7 repelling beads joined by 9 springs

Classical beads a to g move in three dimensions. Each of the springs ab, ae, af, ag, bc, cd, cg, de, df has the energy r²/2, and each of the 21 pairs of beads adds 1/r, r being their distance. Springs can cross. Enclose the lowest energy E₀.

Bounds are rounded outwards (lower ones down, upper ones up), the best c down, and energies in other dimensions up. Unless stated otherwise, gaps come from the printed bounds, and shares of the gap are rounded so that they add up.

For any w > 0, 1/r ≥ m(w) − wr²/2 with m = (3/2)w^(1/3), and equality at w = 1/r³. Giving each pair a weight w leaves Σ m(w) plus a quadratic form in the positions, with the matrix Ω = L − L(w), where L is the springs' graph Laplacian and L(w) that of the weights. So Ω ⪰ 0 proves E₀ ≥ Σ m(w).

Equal weights. The degrees are 4, 2, 3, 3, 2, 2, 2, and det(λ − L) = λ(λ − 2)²(λ² − 6λ + 6)(λ² − 8λ + 14). Its lowest nonzero root, 1.2679, must cover the eigenvalue 7w of L(w), so w = 0.1811 (rounded down) and E₀ ≥ 17.82.

Paths. There are 9, 12 pairs at graph distances D = 1, 2. Try w = c/D³. By Cauchy–Schwarz a pair's r² is at most D times the sum of r² along a shortest path, so it loads each spring there by c/D², shared equally among such paths. The loads, divided by c, are
cd: 1 + 4/4 = 2
ab ae af ag: 1 + 3/4 = 1.75
bc cg de df: 1 + 2/4 = 1.5
Loads up to 1 keep Ω ⪰ 0, so c ≈ 0.5000. The unrounded c gives m ≈ 1.1906, 0.5953 and E₀ ≥ 17.85. Testing Ω directly allows c = 0.6389, for 19.37.

Free weights. E is convex in the Gram matrix of the beads, so its minimum in 6 dimensions is easy to find, and its unrounded distances give the best w, here rounded down.
pairs | D | r | w | m | r in 3D
ab ae af ag | 1 | 1.275 | 0.482 | 1.1761 | 1.28
bc cg de df | 1 | 1.171 | 0.622 | 1.2804 | 1.17
cd | 1 | 1.369 | 0.389 | 1.0950 | 1.38
ac ad | 2 | 1.438 | 0.336 | 1.0428 | 1.44
bd ce cf dg | 2 | 1.984 | 0.128 | 0.7560 | 2.00
be bf eg fg | 2 | 2.160 | 0.0992 | 0.6944 | 1.93–2.43
bg ef | 2 | 1.522 | 0.283 | 0.9848 | 1.47
Ω has the diagonal 1.4, 0.287, 0.775, 0.775, 0.287, 0.287, 0.287, and exact elimination finds only the positive pivots 1.40, 0.09, 0.02, 0.005, 0.002, 0.001. So E₀ ≥ 20.777. Weights of 14 digits (<0.01 s) give 20.786, and with the best of 150 descents in 3D,
20.786 ≤ E₀ ≤ 20.827.

Relative to the upper bound, the gap is 14% with equal weights, 14% with paths, 7.0% with the best c and 0.20% with free weights. The relaxed optimum spans 4 dimensions (numerically), with Σx² = 4.45, 1.39, 1.16, 1.16 along its principal axes. The trial has Σx² = 4.68, 2.16, 1.40. Of the gap, from unrounded values, 1.4% is the quadratic form Ω, and the tangents lose 98.6%, led by the rows of be (91.6%) and bg (5.7%). The best energies found in 1D (25.319) and in 2D (21.767) obey the same bound.